Two-electron density-matrix bounds for diboron dioxide (OBBO), (12e, 12o)

The model geometry is linear, with these bond lengths in Å: B1–O1, B2–O2 1.20; B1–B2 1.65. H is the Coulomb Hamiltonian of 12 electrons in the 12 natural orbitals of a ¹Ag CASSCF/cc-pVDZ solution, with 7 inner orbitals (4 ag, 3 b₁u) kept full. This finite model is defined by its integrals in double precision, and its lower bounds say nothing about the continuum.

Orbitals (D2h labels; main atomic weights):
1 (b₁u): σ(B–O); O 2p 70%, B 2p 14%
2 (ag): σ(B–O); O 2p 71%, B 2p 17%
3 (b₂u), 4 (b₃u): π(B–O, B–B); O 2p 69%, B 2p 30%
5 (b₂g), 6 (b₃g): π(B–O); O 2p 78%, B 2p 21%
7 (b₂u), 8 (b₃u): mixed π; B 2p 62%, O 2p 27%, non-valence 11%
9 (b₂g), 10 (b₃g): π*(B–O, B–B); B 2p 67%, O 2p 18%, non-valence 15%
11 (b₁u): σ*(B–O, B–B); B 2s 41%, B 2p 12%, O 2s 12%, non-valence 22%
12 (ag): σ*(B–O); B 2s 27%, B 2p 24%, O 2s 14%, non-valence 24%

The determinant Φ with occupations |222222000000⟩ lies at −199.1953 hartree. E is H's lowest singlet eigenvalue, in millihartree (mEh) from there, and −E will be called the correlation energy. How closely does each positivity condition bound E, and what does it forbid?

Energy bounds are rounded outwards (lower ones down, upper ones up). The gaps and percentages that follow come from the printed numbers, and are rounded down where marked ≥.

⟨H⟩ is linear in the one- and two-electron density matrices (the moments), so its minimum under conditions that every state obeys is a lower bound, here certified in interval arithmetic. The minimizing moments are called the optimum. With annihilators a, occupations n = a†a and their total N, ⟨B†B⟩ ≥ 0 for any linear combination B of monomials aa (D), a†a† (Q) or a†a (G). For aaa (T1) or a†aa (T2), the three-electron terms cancel in ⟨B†B + BB†⟩ ≥ 0. The moments are spin-invariant, and obey the sum rules ⟨X(N − 12)⟩ = ⟨XS_z⟩ = 0 for X = 1 or a†a. So the 12 electrons form 21 singlet and 45 triplet pairs, as do the 12 holes. The 798 distinct moments fill blocks of these sizes.
operators | Ag | B₁g | B₂g | B₃g | Au | B₁u | B₂u | B₃u
D, Q, spin 0 | 18 | 8 | 8 | 8 | 8 | 12 | 8 | 8
D, Q, spin 1 | 6 | 8 | 8 | 8 | 8 | 12 | 8 | 8
G, spin 0 | 24 | 16 | 16 | 16 | 16 | 24 | 16 | 16
G, spin 1 | 24 | 16 | 16 | 16 | 16 | 24 | 16 | 16
T1, spin 1/2 | 74 | 64 | 74 | 74 | 64 | 74 | 74 | 74
T1, spin 3/2 | 26 | 32 | 26 | 26 | 32 | 26 | 26 | 26
T2, spin 1/2 | 224 | 192 | 224 | 224 | 192 | 224 | 224 | 224
T2, spin 3/2 | 100 | 96 | 100 | 100 | 96 | 100 | 100 | 100

H couples Φ by V = 170 mEh to a function with occupations |222112011000⟩ that lies Δ = 1901 above it, so those two alone reach about Δ/2 − √(V² + Δ²/4) = −15. Full CI (28,784 ¹Ag functions) gives a state Ψ with the leading weights |222222000000⟩ 0.898, |222112011000⟩ 0.0089, |221221100100⟩ 0.0089, |222211110000⟩ 0.0055, |221122110000⟩ 0.0045, |222220200000⟩ 0.0036 and occupations 1.980, 1.979, 1.958, 1.958, 1.954, 1.954, 0.052, 0.052, 0.036, 0.036, 0.022, 0.019. Ψ proves E ≤ −240.526 and is numerically exact, so a lower bound's gap to that is its own slack. Among cheaper upper bounds, CISD (109 functions) gives −217, CISDT (779 functions) gives −218 and CISDTQ (3,662 functions) gives −239.17.

In the ladder, Pauli caps each spin orbital at one electron. An eigenvalue is the least value of a condition's mean square over B with coefficients of norm 1, and the last column has those below −10⁻⁵ of the next two conditions, at each optimum.
conditions | E ≥ | gap | gap over −E | seconds | eigenvalues
D | −22323 | 22082.474 | 9181% | 0.3 | Q −5.0, G −30
D+Pauli | −18883 | 18642.474 | 7751% | 0.4 | Q −1.0, G −10
DQ | −7431 | 7190.474 | 2989% | 0.4 | G −5.0, T1 −0.50
DG | −256.67 | 16.144 | 6.7% | 0.6 | Q −0.030, T1 −0.023
DQG | −249.86 | 9.334 | 3.9% | 0.6 | T1 −0.0048, T2 −0.0081
DQG+T1 | −246.82 | 6.294 | 2.6% | 1.6 | T2 −0.0013
DQG+T2 | −241.677 | 1.151 | 0.48% | 12 | –
DQG+T1+T2 | −241.677 | 1.151 | 0.48% | 20 | –

D alone lets orbital 2 [σ(B–O)] hold 5.30 electrons, and Pauli closes 16% of the D gap.

The D+Pauli optimum violates Q, for example on orbital 2 [σ(B–O)]. For B = a†₂↑a†₂↓, B†B = (1−n₂↑)(1−n₂↓) = 1 − n₂↑ − n₂↓ + n₂↑n₂↓ has the mean 0.002 in Ψ, but −0.726 in that optimum. In all, Q closes 61% of the D+Pauli gap. Imposing this inequality alone gains next to nothing.

The DQ optimum violates G, for example on orbitals 5 [π(B–O)] and 9 [π*(B–O, B–B)]. For B = a†₅↑a₉↑, B†B = (1−n₅↑)n₉↑ = n₉↑ − n₅↑n₉↑ has the mean 0.009 in Ψ, but −1.096 in that optimum. In all, G closes 99.9% of the DQ gap. Imposing this inequality alone gains next to nothing. All of G on these 2 orbitals gains next to nothing.

The DG optimum violates Q, for example on orbitals 5, 6 [π(B–O)] and 8 [mixed π]. Take B₁ = a†₈↑a†₈↓, B₂ = a†₅↑a†₅↓ and B₃ = a†₆↑a†₆↓.
rounded mean of | Ψ | DG
B₁†B₁ = (1−n₈↑)(1−n₈↓) = 1 − n₈↑ − n₈↓ + n₈↑n₈↓ | 0.9566 | 0.9562
B₂†B₂ = (1−n₅↑)(1−n₅↓) = 1 − n₅↑ − n₅↓ + n₅↑n₅↓ | 0.0065 | 0.0053
B₃†B₃ = (1−n₆↑)(1−n₆↓) = 1 − n₆↑ − n₆↓ + n₆↑n₆↓ | 0.0065 | 0.0053
B₁†B₂ = a₈↓a₈↑a†₅↑a†₅↓ = a†₅↑a†₅↓a₈↓a₈↑ | −0.0618 | −0.0807
B₁†B₃ = a₈↓a₈↑a†₆↑a†₆↓ = a†₆↑a†₆↓a₈↓a₈↑ | −0.0070 | −0.0180
B₂†B₃ = a₅↓a₅↑a†₆↑a†₆↓ = a†₆↑a†₆↓a₅↓a₅↑ | 0.0014 | −0.0048
For B = B₁ + 7B₂ + 4B₃, the last column gives ⟨B†B⟩ = 0.9562 + 49×0.0053 + 16×0.0053 − 14×0.0807 − 8×0.0180 − 56×0.0048 = −0.2419, against 0.5363 in Ψ. In all, Q closes 42% of the DG gap. Imposing this 3×3 block alone gains next to nothing. All of Q on these 3 orbitals gains next to nothing.

The DQG optimum violates T1, for example on orbitals 4 [π(B–O, B–B)], 8 [mixed π] and 9 [π*(B–O, B–B)]. For B = a₉↑a₈↑a₄↑ (braces are anticommutators), {B†, B} = n₄↑n₈↑n₉↑ + (1−n₄↑)(1−n₈↑)(1−n₉↑) = 1 − n₄↑ − n₈↑ − n₉↑ + n₄↑n₈↑ + n₄↑n₉↑ + n₈↑n₉↑ has the mean 0.0010 in Ψ, but −0.0015 in that optimum. In all, T1 closes 33% of the DQG gap. Imposing this inequality alone gains next to nothing. All of T1 on these 3 orbitals gains next to nothing.

The DQG optimum violates T2, for example on orbitals 4 [π(B–O, B–B)], 5 [π(B–O)], 8 [mixed π] and 9, 10 [π*(B–O, B–B)]. Take B₁ = a†₁₀↑a₈↑a₅↑ and B₂ = a†₁₀↑a₉↑a₄↑.
rounded mean of | Ψ | DQG
{B₁†, B₁} = n₅↑n₈↑(1−n₁₀↑) + (1−n₅↑)(1−n₈↑)n₁₀↑ = n₁₀↑ + n₅↑n₈↑ − n₅↑n₁₀↑ − n₈↑n₁₀↑ | 0.0129 | 0.0144
{B₂†, B₂} = n₄↑n₉↑(1−n₁₀↑) + (1−n₄↑)(1−n₉↑)n₁₀↑ | 0.0101 | 0.0058
{B₁†, B₂} = [(1−n₁₀↑) + n₁₀↑]a†₅↑a†₈↑a₉↑a₄↑ = a†₅↑a†₈↑a₉↑a₄↑ | −0.0102 | −0.0096
In the last column the cross term's size exceeds the Cauchy–Schwarz limit √(0.0144×0.0058) = 0.0091. For B = 2B₁ + 3B₂, ⟨B†B + BB†⟩ = 4×0.0144 + 9×0.0058 − 12×0.0096 = −0.0054, against 0.0201 in Ψ. In all, T2 closes 88% of the DQG gap. Imposing this 2×2 block alone gains next to nothing. All of T2 on these 5 orbitals gives E ≥ −249.80, or 0.7% of the gain from T2.

T2 closes 82% of the DQG+T1 gap. Its eigenvalue −0.0013 at that optimum belongs to B = 0.29 a†₇↑a₁₀↑a₆↑ + 0.24 n₁₀↑a₃↑ + 0.24 n₇↑a₃↑ + 0.17 a†₇↓a₁₀↑a₆↓ + 0.16 a†₁₀↑a₇↑a₆↑ + …

The optima's moments, here and above, are uncertified. In this selection, n with no arrow counts both spins, and S is an orbital's spin.
rounded mean of | Ψ | DQG+T1+T2 | DQG+T1 | DQG | DQ
n₁ | 1.980 | 1.979 | 1.978 | 1.978 | 1.000
n₂ | 1.979 | 1.979 | 1.978 | 1.977 | 1.000
n₃, n₄ | 1.958 | 1.957 | 1.956 | 1.954 | 1.000
n₅, n₆ | 1.954 | 1.954 | 1.950 | 1.949 | 1.000
n₇, n₈ | 0.052 | 0.053 | 0.057 | 0.060 | 1.000
n₉, n₁₀ | 0.036 | 0.036 | 0.037 | 0.037 | 1.000
n₁₁ | 0.022 | 0.023 | 0.024 | 0.024 | 1.000
n₁₂ | 0.019 | 0.020 | 0.020 | 0.020 | 1.000
a†₈↑a†₈↓a₅↓a₅↑ | −0.062 | −0.063 | −0.072 | −0.075 | 0.000
a†₇↑a†₇↓a₃↓a₃↑ | −0.058 | −0.059 | −0.057 | −0.062 | 0.000
a†₉↑a†₉↓a₅↓a₅↑ | −0.043 | −0.043 | −0.039 | −0.043 | 0.000
S₃·S₇ | −0.008 | −0.008 | −0.009 | −0.009 | 1.188
S₅·S₈ | −0.008 | −0.008 | −0.008 | −0.011 | 0.000

So −241.677 ≤ E ≤ −240.526. CISD provably holds at least 217/249.86 ≥ 86.8% of the correlation energy by DQG, and 217/241.677 ≥ 89.7% by DQG+T1+T2.